A lower bound worked in full for HBSi⁻, (3e, 4o)

The model geometry is linear, with these bond lengths in Å: B–Si 1.83; B–H 1.22. H is the Coulomb Hamiltonian of 3 electrons in the 4 natural orbitals of a ²B₁ CASSCF/cc-pVDZ solution, with 9 inner orbitals (7 a₁, 1 b₁, 1 b₂) kept full.

Orbitals (C2v labels; main atomic weights):
1 (b₂): π(B–Si); Si 3p 54%, B 2p 45%
2 (b₁): π(B–Si); Si 3p 55%, B 2p 44%
3 (b₂): π*(B–Si); B 2p 54%, Si 3p 45%
4 (b₁): π*(B–Si); B 2p 55%, Si 3p 44%

With E_pq = Σ_σ a†_pσ a_qσ, and leaving out the constant energy of the nuclei and inner orbitals, H = Σ h_pq E_pq + ½ Σ (pq|rs)(E_pq E_rs − δ_qr E_ps). The integrals below, rounded to whole millihartrees (mEh), define this finite model, whose lower bounds say nothing about the continuum. Those not related to them by permutation symmetry are zero.
h₁₁ = −633, h₂₂ = −635, h₃₃ = −458, h₄₄ = −459, h₁₃ = 31, h₂₄ = 33
(11|11) = 316, (22|22) = 318, (33|33) = 330, (44|44) = 338, (11|22) = 289, (11|33) = 312, (11|44) = 291, (22|33) = 288, (22|44) = 314, (33|44) = 306
(12|12) = 14, (13|13) = 85, (14|14) = 9, (23|23) = 9, (24|24) = 83, (34|34) = 14
(11|13) = −17, (11|24) = −17, (12|34) = 12, (13|22) = −16, (13|24) = 66, (13|33) = −32, (13|44) = −32, (14|23) = 9, (14|34) = −2, (22|24) = −15, (23|34) = −1, (24|33) = −29, (24|44) = −35

Enclose its lowest doublet energy E by a trial state and a certificate short enough to check.

Energy bounds are rounded outwards (lower ones down, upper ones up), and floors on eigenvalues and the certificate's constant are rounded down. Gaps come from the printed energies.

The determinant Φ with occupations |2100⟩ has E₀ = 2h₁₁ + h₂₂ + (11|11) + 2(11|22) − (12|12) = −1021. These orthogonal functions have its spin:
E₃₁²Φ/2, with coupling to Φ (13|13) = 85, lies −2h₁₁ + 2h₃₃ − (11|11) + (33|33) − 2(11|22) + 2(22|33) + (12|12) − (23|23) = 367 above it
E₃₁E₄₂Φ, with squared norm 2 and coupling to Φ 2(13|24) − (14|23) = 123
On Φ and these, H − E₀ has the lower triangle [0; 85, 367; 123, 120, 907]. The coefficients 1, −0.18, −0.1 give E ≤ −1021 − 29.9192/1.0524 ≤ −1049.42. Full CI, which is numerically exact, gives E ≤ −1050.345, so the correlation energy E₀ − E is 29.345 mEh.

On 3 electrons, H is a sum over pairs of K = (h + h′)/2 + v, where h and h′ act on the pair's two electrons and v is their repulsion. A doublet has on average 1.5 singlet and 1.5 triplet pairs. Each costs at least K's lowest eigenvalue for its spin (the D condition). The normalized pair 11 has 2×(−633)/2 + 316 = −317.0, and 12 has (−633 − 635)/2 + 289 ± 14. Here are K's blocks, as rounded lower triangles, each with a floor on its eigenvalues that was proved by exact elimination.
Singlet 11, 13, 22, 24, 33, 44: [−317.0; −2.1, −148.5; 14.0, 0, −317.0; 0, 21.0, 2.1, −150.0; 85.0, −23.3, 9.0, −1.4, −128.0; 9.0, −2.8, 83.0, −26.2, 14.0, −121.0] ≥ −357.2
Singlet 12, 14, 23, 34: [−331.0; −0.5, −246.0; −0.5, 78.0, −249.5; 75.0, −18.5, −13.5, −138.5] ≥ −357.1
Triplet 12, 14, 23, 34: [−359.0; −0.5, −264.0; 0.5, −54.0, −267.5; 57.0, −14.5, 11.5, −166.5] ≥ −374.8
Triplet 13, 24: [−318.5; 3.0, −316.0] ≥ −320.5
So E ≥ −1.5×357.2 − 1.5×374.8 = −1098.0, a gap of 162% of the correlation energy.

Holes give the Q condition. The full shell has the Fock elements F₁₁ = −633 + 316 + 2×289 − 14 + 2×312 − 85 + 2×291 − 9 = 1359, F₂₂ = −635 + 318 + 2×289 − 14 + 2×288 − 9 + 2×314 − 83 = 1359, F₃₃ = −458 + 330 + 2×312 − 85 + 2×288 − 9 + 2×306 − 14 = 1576, F₄₄ = −459 + 338 + 2×291 − 9 + 2×314 − 83 + 2×306 − 14 = 1595, F₁₃ = −112 and F₂₄ = −108, and the energy tr(h + F) = 3704. Its 5 holes have −F for h and the same repulsion, and form 4 singlet and 6 triplet pairs.
Singlet 11, 13, 22, 24, 33, 44: [−363.5; 15.6, −336.8; 14.0, 0, −361.5; 0, 21.0, 17.0, −341.5; 85.0, −5.7, 9.0, −1.4, −458.0; 9.0, −2.8, 83.0, −11.3, 14.0, −459.5] ≥ −515.0
Singlet 12, 14, 23, 34: [−376.5; 10.0, −438.5; 12.0, 78.0, −436.8; 75.0, −6.0, −3.0, −472.8] ≥ −516.6
Triplet 12, 14, 23, 34: [−404.5; 10.0, −456.5; −12.0, −54.0, −454.8; 57.0, −2.0, 1.0, −500.8] ≥ −527.9
Triplet 13, 24: [−506.8; 3.0, −507.5] ≥ −510.2
So E ≥ 3704 − 4×516.6 − 6×527.9 = −1529.8, a gap of 1634%.

Subtracting squares first does better. Let γ_pq = ⟨E_pq⟩ and Γ_pq,rs = Σ_στ ⟨a†_pσ a†_qτ a_sτ a_rσ⟩ = Γ_qp,sr = Γ_rs,pq in a real state, so that ⟨H⟩ = Σ h_pq γ_pq + ½ Σ (pr|qs) Γ_pq,rs. ‖B‖² is ⟨B†B⟩ summed over any spin components, P†_pq = a†_p↑a†_q↓ + a†_q↑a†_p↓ (one term if p = q), and σ_pq = a†_p σ a_q with Pauli's matrices.
s₁ = ‖E₁₃ + 0.92E₂₄ + 0.31E₃₁ + 0.28E₄₂‖² = 0.0961γ₁₁ + 0.0784γ₂₂ + γ₃₃ + 0.8464γ₄₄ + 1.0961Γ₁₃,₃₁ + 0.9248Γ₂₄,₄₂ + 0.62Γ₁₁,₃₃ + 1.1304Γ₁₂,₃₄ + 2.0136Γ₁₄,₃₂ + 0.5152Γ₂₂,₄₄
s₂ = ‖P†₂₂ + 0.93P†₁₁ + 0.12P†₄₄‖² = 1.8793 − 0.8649γ₁₁ − γ₂₂ − 0.0144γ₄₄ + 0.43245Γ₁₁,₁₁ + 0.5Γ₂₂,₂₂ + 0.0072Γ₄₄,₄₄ + 0.93Γ₁₁,₂₂ + 0.1116Γ₁₁,₄₄ + 0.12Γ₂₂,₄₄
s₃ = ‖σ₄₄ + 0.63σ₃₃ + 0.08σ₄₂‖² = 0.0192γ₂₂ + 1.1907γ₃₃ + 3γ₄₄ + 0.48γ₂₄ − 0.0128Γ₂₄,₂₄ − 0.0064Γ₂₄,₄₂ − 1.1907Γ₃₃,₃₃ − 1.26Γ₃₄,₃₄ − 2.52Γ₃₄,₄₃ − 3Γ₄₄,₄₄ − 0.2016Γ₂₃,₃₄ − 0.1008Γ₂₃,₄₃ − 0.48Γ₂₄,₄₄

In ⟨H⟩ − 90.3s₁ − 11.8s₂ − 8.3s₃, these coefficients change:
constant: −1.8793×11.8 ≥ −22.18
γ₁₁: −633 − 0.0961×90.3 + 0.8649×11.8 ≈ −631.47
γ₂₂: −635 − 0.0784×90.3 + 11.8 − 0.0192×8.3 ≈ −630.44
γ₃₃: −458 − 90.3 − 1.1907×8.3 ≈ −558.18
γ₄₄: −459 − 0.8464×90.3 + 0.0144×11.8 − 3×8.3 = −560.16
γ₂₄: 66 − 0.48×8.3 ≈ 62.02
Γ₁₁,₁₁: 158 − 0.43245×11.8 ≈ 152.9
Γ₁₃,₃₁: 85 − 1.0961×90.3 ≈ −13.98
Γ₂₂,₂₂: 159 − 0.5×11.8 = 153.1
Γ₂₄,₂₄: 314 + 0.0128×8.3 ≈ 314.11
Γ₂₄,₄₂: 83 − 0.9248×90.3 + 0.0064×8.3 ≈ −0.46
Γ₃₃,₃₃: 165 + 1.1907×8.3 ≈ 174.88
Γ₃₄,₃₄: 306 + 1.26×8.3 ≈ 316.46
Γ₃₄,₄₃: 14 + 2.52×8.3 ≈ 34.92
Γ₄₄,₄₄: 169 − 0.0072×11.8 + 3×8.3 ≈ 193.82
Γ₁₁,₂₂: 14 − 0.93×11.8 ≈ 3.03
Γ₁₁,₃₃: 85 − 0.62×90.3 ≈ 29.01
Γ₁₁,₄₄: 9 − 0.1116×11.8 ≈ 7.68
Γ₁₂,₃₄: 132 − 1.1304×90.3 ≈ 29.92
Γ₁₄,₃₂: 132 − 2.0136×90.3 ≈ −49.83
Γ₂₂,₄₄: 83 − 0.5152×90.3 − 0.12×11.8 ≈ 35.06
Γ₂₃,₃₄: −2 + 0.2016×8.3 ≈ −0.33
Γ₂₃,₄₃: −58 + 0.1008×8.3 ≈ −57.16
Γ₂₄,₄₄: −70 + 0.48×8.3 ≈ −66.02
Sharing each, unrounded, among its equal moments gives new integrals, and a new K.
Singlet 11, 13, 22, 24, 33, 44: [−325.68; −2.12, −296.81; 3.03, 0, −324.24; 0, 21.00, 0.71, −281.65; 29.01, −23.33, 9.00, −1.41, −208.42; 7.68, −2.83, 35.06, −24.75, 14.00, −172.53] ≥ −333.02
Singlet 12, 14, 23, 34: [−327.96; −1.50, −295.82; −0.50, −12.91, −297.31; 23.96, −18.50, −13.24, −207.80] ≥ −332.98
Triplet 12, 14, 23, 34: [−355.96; −1.50, −313.82; 0.50, 36.91, −315.31; 5.96, −14.50, 12.91, −277.63] ≥ −356.44
Triplet 13, 24: [−268.85; 3.00, −280.74] ≥ −281.46
So E ≥ −22.18 − 1.5×333.02 − 1.5×356.44 = −1056.37, a gap of 21%, and with the short trial state −1056.37 ≤ E ≤ −1049.42.

What each square buys, with the weights optimized afresh each time:
square | E ≥ with those up to it | E ≥ with all but it
s₁ | −1066.8 | −1092.7
s₂ | −1058.0 | −1066.2
s₃ | −1056.4 | −1058.0

A semidefinite program over all squares of aa, a†a† and a†a (DQG) certifies −1054.69 (a gap of 15%, in 0.02 s). Adding T1 and T2′, the sums of two squares of cubic operators whose three-electron terms cancel, gives −1052.150 (a gap of 6.2%, in 0.05 s).